Interstitial ordering on the fcc lattice, with a hard core, V₃ and V₅

The infinite fcc lattice consists of the integer points (x, y, z) with x + y + z even, with metric R² = x² + y² + z². Each site has an occupation n = 0 or 1, and H = Σ V nᵢnⱼ, counting each pair once, with couplings labelled by symmetry class. No two particles may form a pair of class 1 or 2. The particles model guest atoms in the octahedral holes of an fcc host, ignoring any lower symmetry of the host.

class | R² | example | pairs per site
1 | 2 | (0,0,0) to (1,1,0) | 6
2 | 4 | (0,0,0) to (2,0,0) | 3
3 | 6 | (0,0,0) to (2,1,1) | 12
5 | 10 | (0,0,0) to (3,1,0) | 12

Bound the least energy per site E₀ at each filling θ from 0 to close packing, for (V₃, V₅) = (20, 17) and (12, −1).

With spatial averages θ = ⟨n⟩ and P = ⟨nᵢnⱼ⟩, the energy per site is E = 12V₃P₃ + 12V₅P₅. An inequality that holds in every state of a small cluster can be averaged over all the cluster's symmetry images. That makes it a linear constraint on these moments in any configuration, periodic or not. Below, a, b, c, … are the values on a cluster's sites, in order, and brackets give the classes of their pairs. Coexisting domains of two structures attain the chord between their points (θ, E). Kanamori's method proves a chord to be E₀ by writing E minus the chord as a sum of nonnegative terms.

For (20, 17), E = 240P₃ + 204P₅. A search of periodic cells suggests these structures, with moments (θ, P₃, P₅):
I: the empty lattice; (0, 0, 0); E = 0
II: particles only at (0,0,0), with periods (2,2,0), (2,0,2), (0,2,2) (8-site cell); (1/8, 0, 0); E = 0
III: particles only where 3x + 5y − z ≡ 0 mod 12 (6-site cell); (1/6, 1/18, 1/36); E = 19

Chord I–II is exact, as E = 240P₃ + 204P₅ ≥ 0.
On the 8-site cluster a (1,0,−1), b (1,−1,0), c (0,0,0), d (2,0,0), e (1,1,0), f (0,−1,1), g (1,0,1), k (0,1,1) [ab, ac, ad, ae, ag, bc, bd, be, bf, bg, cd, ce, cf, cg, ck, de, dg, eg, ek, fg, fk, gk excluded; af, ak, bk, df, dk, ef in class 3], the integer N = a+b+c+d+e+f+g+k has ⟨N⟩ = 8θ and ⟨N²⟩ = 8θ + 12P₃, so (N−1)(N−2) ≥ 0 gives L₁ = 1 − 8θ + 6P₃ ≥ 0.
On the 8-site cluster a (0,0,0), b (2,0,0), c (−1,1,0), d (1,1,0), e (−1,0,1), f (1,0,1), g (0,1,1), k (2,1,1), add these lines, whose means follow the arrows:
  −(a + b + c + d + e + f + g + k) → −8θ
  ak + bg + cf + de → 4P₃
  bc + be + ck + ek → 4P₅
Over 17 allowed states the least sum is −1, so L₂ = 1 − 8θ + 4P₃ + 4P₅ ≥ 0.
Chord II–III is exact, as E − (456θ − 57) = 6L₁ + 51L₂ ≥ 0.
On the tetrahedron a (0,−1,−1), b (2,0,0), c (1,1,0), d (1,0,1) [bc, bd, cd excluded; ab, ac, ad in 3], N = b+c+d−a has ⟨N⟩ = 2θ and ⟨N²⟩ = 4θ − 6P₃, so N(N−1) ≥ 0 gives L₃ = θ − 3P₃ ≥ 0.
Also 1/6 − θ = (1/6)L₁ + (1/3)L₃, so III is close-packed.

So at chemical potential μ the ground state has θ = 1/8 for 0 < μ < 456. A linear program at fixed θ also bounds E₀, starting from the range that the one-site moment leaves each term alone (Fréchet's inequalities). The table gives its bound at the θ of II and III as larger clusters are admitted, and the worst gap there, relative to |E| = 19 of III.

θ | 1/8 | 1/6 | gap
each term alone (Fréchet) | 0 | 0 | 100%
plus L on ≤ 4 sites | 0 | 0 | 100%
plus L on ≤ 8 sites | 0 | 19 | 0

For (12, −1), E = 144P₃ − 12P₅. The candidates are:
I: θ = 0, E = 0
IV: particles only where 3x + 9y − z ≡ 0 mod 24 (12-site cell); (1/12, 0, 1/48); E = −1/4
II: θ = 1/8, E = 0
III: θ = 1/6, E = 23/3

On a (1,0,−1), b (0,0,0), c (2,0,0), d (1,3,0), e (1,0,1) [ab, ac, ae, bc, be, ce excluded; ad, bd, cd, de in 5], N = a+b+c−d+e has ⟨N⟩ = 3θ and ⟨N²⟩ = 5θ − 8P₅, so N(N−1) ≥ 0 gives L₄ = θ − 4P₅ ≥ 0.
Chord I–IV is exact, as E + 3θ = 3L₄ + 144P₃ ≥ 0.
On a cluster of 25 sites, optimized weights (not listed), checked on all 1,276 allowed states, give L₅ = 1 − 8θ + 39P₃ − 15P₅ ≥ 0.
Chord IV–II is not proved: E − (6θ − 36/47) = (6/47)L₄ + (36/47)L₅ + (5364/47)P₃ ≥ 0 falls 3/188 short, at moments (4/47, 0, 1/47) for which no structure was found.
On a (1,0,−1), b (0,1,−1), c (2,1,−1), d (1,−1,0), e (0,0,0), f (2,0,0), g (−1,1,0), k (1,1,0), l (3,1,0), m (0,2,0), o (2,2,0), p (0,−1,1), r (2,−1,1), s (1,0,1), t (0,1,1), u (2,1,1), v (1,2,1), w (0,0,2), β (2,0,2), γ (1,1,2), add:
  −(b + c + d + g + l + m + o + γ) − 2(a + v) − 3(e + f + t + u) − 4(k + s) → −32θ
  2(eu + ft) + ag + al + am + ao + at + au + bs + bv + cs + cv + dt + du + er + ev + eγ + fp + fv + fγ + gs + gv + ls + lv + ms + os + tβ + uw − (gp + gw + lr + lβ) → 26P₃
  −(bw + cβ + mp + or) → −4P₅
  eβ + fw + pu + rt − (bp + cr + mw + oβ) → 0, in a further class 4, with R² = 8
Over 523 allowed states the least sum is −4, so L₆ = 2 − 16θ + 13P₃ − 2P₅ ≥ 0.
Chord II–III is exact, as E − (184θ − 23) = 11L₁ + 6L₆ ≥ 0.
At θ = 1/6 the linear program's bound, with Fréchet's inequalities always kept, drops from 23/3 to 15/2 without L₆. No other single L matters there.

The searches whose results were kept took 1 s, with candidate clusters and inequalities already listed.